BN¹¹⁺ at a bond length of 0.5, lowest π state: from a local energy fitted at a few configurations to a proof

An electron moves around two fixed nuclei on the z axis: A, of charge 7, at z = −0.25, and B, of charge 5, at z = 0.25. Its distances are a from A and b from B. E is the lowest level with angular momentum 1 about the z axis. In atomic units, without the constant Coulomb energy between A and B,
  H = −∇²/2 + V, with V = −7/a − 5/b.
A large variational calculation gives E ≈ −14.03384 (computed), and the continuum for this symmetry starts at 0. The task is to prove a lower bound without a basis set.

The configurations are |a − b| ≤ 0.5 ≤ a + b. Let c = (a² + b² − 0.25)/(2ab), the cosine of the angle between the directions to A and B. The lowest state is unique and has no nodes beyond those that its symmetry forces, so it is χ times a function of a and b, where χ = x + iy. As ∇²χ = 0, ∇²(χf) = χΔf, where Δf = ∇²f + 2∇χ·∇f/χ. Then
  |∇a|² = 1, |∇b|² = 1, ∇a·∇b = c, Δa = 4/a, Δb = 4/b.

The local energy of φ = χ exp(−S) is
  W = Hφ/φ = V + ΔS/2 − |∇S|²/2.
For any state ψ of this form, integration by parts gives ⟨ψ|H − W|ψ⟩ = ∫|∇ψ − ψ∇φ/φ|²/2 ≥ 0, so E ≥ inf W (Barta's inequality). Here S must be finite inside the region. It may have cusps, but no kink across a surface, which would add a delta function to W. It is easy to choose the coefficients that maximize the lowest W on a sample of configurations, but that proves nothing, since the optimum tends to push W down wherever it is not sampled. So minimize W numerically to find a counterexample, a simple configuration where W is lower, add it to the sample, and optimize again. The coefficients are rounded one at a time, optimizing the rest again. Rounding can lower W a little. The final bound is a round number just below inf W, and its gap to E comes from the printed numbers. Where W can diverge, the constraint is that its leading coefficient is not negative. Limits are for ε → 0⁺.

Take S = αa + βb + γ(a − b)² + δ ln(3 + a² + b²), for which
  W = (2α − 7)/a + 4γ(a − b)/a + (2β − 5)/b − 4γ(a − b)/b + 2γ − 2γc + 10δ/(3 + a² + b²) − 2δa²/(3 + a² + b²)² − 2δb²/(3 + a² + b²)² − 4δabc/(3 + a² + b²)² − (α + 2γ(a − b) + 2δa/(3 + a² + b²))²/2 − (β − 2γ(a − b) + 2δb/(3 + a² + b²))²/2 − c(α + 2γ(a − b) + 2δa/(3 + a² + b²))(β − 2γ(a − b) + 2δb/(3 + a² + b²)).
The last two terms of S were picked by scanning about 40 simple ones, with constants sized from the variational wave function. That scan already optimized S over all configurations, and proved E ≥ −14.121 with
  S = 2.837a + 1.72b − 0.81(a − b)² + 0.65 ln(3 + a² + b²).
Here the coefficients are found again from a sample, and the known optimum's gap to E sets how finely to round, and when to stop.

Begin with a sample of typical configurations, drawn at random from the variational wave function and moved to the nearest points of a coarse grid:
  a = 0.375, b = 0.625 (on the side of A): W ≈ −26.667 + 5.3333α + 3.2β − 0.26667γ + 2.7015δ − (0.70711α + 0.42426β − 0.14142γ + 0.30036δ)² − (0.56569β + 0.28284γ + 0.20024δ)²
  a = 0.55, b = 0.95 (on the side of A): W ≈ −17.99 + 3.636α + 2.105β − 1.053γ + 2.134δ − (0.7071α + 0.6462β − 0.04872γ + 0.477δ)² − (0.2871β + 0.2297γ + 0.1297δ)²
  a = 0.5, b = 0.5 (in the midplane): W = −α²/2 − αβ/2 − 3αδ/7 − β²/2 − 3βδ/7 − 6δ²/49 + 4α + 4β + γ + 134δ/49 − 24
  a = 1.125, b = 1.375 (on the side of A): W ≈ −9.859 + 1.778α + 1.455β − 0.0404γ + 1.304δ − (0.7071α + 0.6643β − 0.02143γ + 0.5552δ)² − (0.2424β + 0.1212γ + 0.1083δ)²
  a = 0.475, b = 0.225 (on the side of B): W ≈ −36.96 + 4.211α + 8.889β − 0.5848γ + 2.996δ − (0.7071α + 0.08684β + 0.3101γ + 0.217δ)² − (0.7018β − 0.3509γ + 0.09639δ)²

Round 1. The best coefficients for the sample are about δ = 0.56, γ = −0.73, β = 1.716 and α = 2.925, and the lowest W in it is then −14.047.
A counterexample is a = 0.5 + ε, b = ε (at B), where
  εW → 2β − 2γ − 5.
With these coefficients that is −0.11, so W → −∞. Add it to the sample.

Round 2. The best coefficients for the sample are about δ = 0.76, γ = −0.832, β = 1.668 and α = 2.81, and the lowest W in it is then −14.055.
A counterexample is a = 0.5003, b = 0.0003 (on the axis, on the side of B), where
  W ≈ −16680.6583 + 3.99760144α + 6666.66667β − 6662.66907γ + 3.02919672δ − (0.707106781α + 0.707106781β + 0.217812285δ)².
With these coefficients that is −14.884. Add it to the sample.

Round 3. The best coefficients for the sample are about δ = 0.76, γ = −0.832, β = 1.669 and α = 2.809, and the lowest W in it is then −14.055.
A counterexample is a = 0.52, b = 0.02 (on the axis, on the side of B), where
  W ≈ −263.4615 + 3.846154α + 100β − 96.15385γ + 3.002842δ − (0.7071068α + 0.7071068β + 0.2334827δ)².
With these coefficients that is −14.657. Add it to the sample.

Round 4. The best coefficients for the sample are about δ = 0.79, γ = −0.847, β = 1.661 and α = 2.792, and the lowest W in it is then −14.055.
A counterexample is a = 0.55, b = 0.05 (on the axis, on the side of B), where
  W ≈ −112.727 + 3.63636α + 40β − 36.3636γ + 2.9598δ − (0.707107α + 0.707107β + 0.256741δ)².
With these coefficients that is −14.229. Add it to the sample.

Round 5. The best coefficients for the sample are about δ = 0.8, γ = −0.853, β = 1.66 and α = 2.785, and the lowest W in it is then −14.057.
A counterexample is a = 0.2, b = 0.4 (on the side of A), where
  W ≈ −47.5 + 10α + 5β + 0.625γ + 3.0957δ − (0.70711α − 0.22097β − 0.37123γ + 0.033146δ)² − (0.67169β + 0.26868γ + 0.16792δ)².
With these coefficients that is −14.233. Add it to the sample.

Round 6. The best coefficients for the sample are about δ = 0.74, γ = −0.835, β = 1.681 and α = 2.815, and the lowest W in it is then −14.063.
A counterexample is a = 0.9, b = 1 (on the side of A), where
  W ≈ −12.7778 + 2.22222α + 2β + 0.222222γ + 1.78768δ − (0.707107α + 0.612826β − 0.0188562γ + 0.519427δ)² − (0.352767β + 0.0705534γ + 0.146681δ)².
With these coefficients that is −14.138. Add it to the sample.

Round 7. The best coefficients for the sample are about δ = 0.69, γ = −0.83, β = 1.689 and α = 2.824, and the lowest W in it is then −14.084.
A counterexample is a = 0.6, b = 0.1 (on the axis, on the side of B), where
  W ≈ −61.667 + 3.3333α + 20β − 16.667γ + 2.8811δ − (0.70711α + 0.70711β + 0.29375δ)².
With these coefficients that is −14.170. Add it to the sample.

Round 8. The best coefficients for the sample are about δ = 0.69, γ = −0.833, β = 1.691 and α = 2.822, and the lowest W in it is then −14.087.
A counterexample is a = 0.3, b = 0.5 (on the side of A), where
  W ≈ −33.3333 + 6.66667α + 4β + 0.333333γ + 2.91692δ − (0.707107α + 0.212132β − 0.19799γ + 0.190538δ)² − (0.674537β + 0.269815γ + 0.201957δ)².
With these coefficients that is −14.160. Add it to the sample.

Round 9. The best coefficients for the sample are about δ = 0.59, γ = −0.81, β = 1.727 and α = 2.869, and the lowest W in it is then −14.102.
A counterexample is a = 0.7, b = 0.2 (on the axis, on the side of B), where
  W ≈ −35 + 2.857α + 10β − 7.143γ + 2.703δ − (0.7071α + 0.7071β + 0.3606δ)².
With these coefficients that is −14.142. Add it to the sample.

Round 10. The best coefficients for the sample are about δ = 0.59, γ = −0.814, β = 1.73 and α = 2.867, and the lowest W in it is then −14.105.
A counterexample is a = 0.41, b = 0.56 (on the side of A), where
  W ≈ −26.0017 + 4.87805α + 3.57143β + 0.598868γ + 2.75446δ − (0.707107α + 0.356787β − 0.105096γ + 0.281308δ)² − (0.610494β + 0.183148γ + 0.196385δ)².
With these coefficients that is −14.134. Add it to the sample.

Round 11. The best coefficients for the sample are about δ = 0.65, γ = −0.81, β = 1.719 and α = 2.838, and the lowest W in it is then −14.116.
A counterexample is a = 0.64, b = 0.14 (on the axis, on the side of B), where
  W ≈ −46.6518 + 3.125α + 14.2857β − 11.1607γ + 2.81266δ − (0.707107α + 0.707107β + 0.321675δ)².
With these coefficients that is −14.132. Add it to the sample.

Round 12. The best coefficients for the sample are about δ = 0.63, γ = −0.8, β = 1.734 and α = 2.838, and the lowest W in it is then −14.115.
A counterexample is a = 0.35, b = 0.56 (on the side of A), where
  W ≈ −28.9286 + 5.71429α + 3.57143β + 0.15051γ + 2.80488δ − (0.707107α + 0.335695β − 0.155993γ + 0.253472δ)² − (0.622341β + 0.261383γ + 0.202853δ)².
With these coefficients that is −14.124. Add it to the sample.

Round 13. The best coefficients for the sample are about δ = 0.65, γ = −0.815, β = 1.716 and α = 2.84, and the lowest W in it is then −14.117.
No configuration is much lower now. With S = 2.84a + 1.716b − 0.815(a − b)² + 0.65 ln(3 + a² + b²), the inequality W ≥ −14.124, with its denominators cleared, was verified rigorously for all configurations by Bernstein subdivision. That proves E ≥ −14.124, which leaves a gap of 0.090 to the computed E. This bound is worse than the −14.121 that the scan had already proved. Without rounding, the lowest W in the sample could reach −14.115 (computed). So no coefficients can give more than about that, and the rest of the gap needs more terms.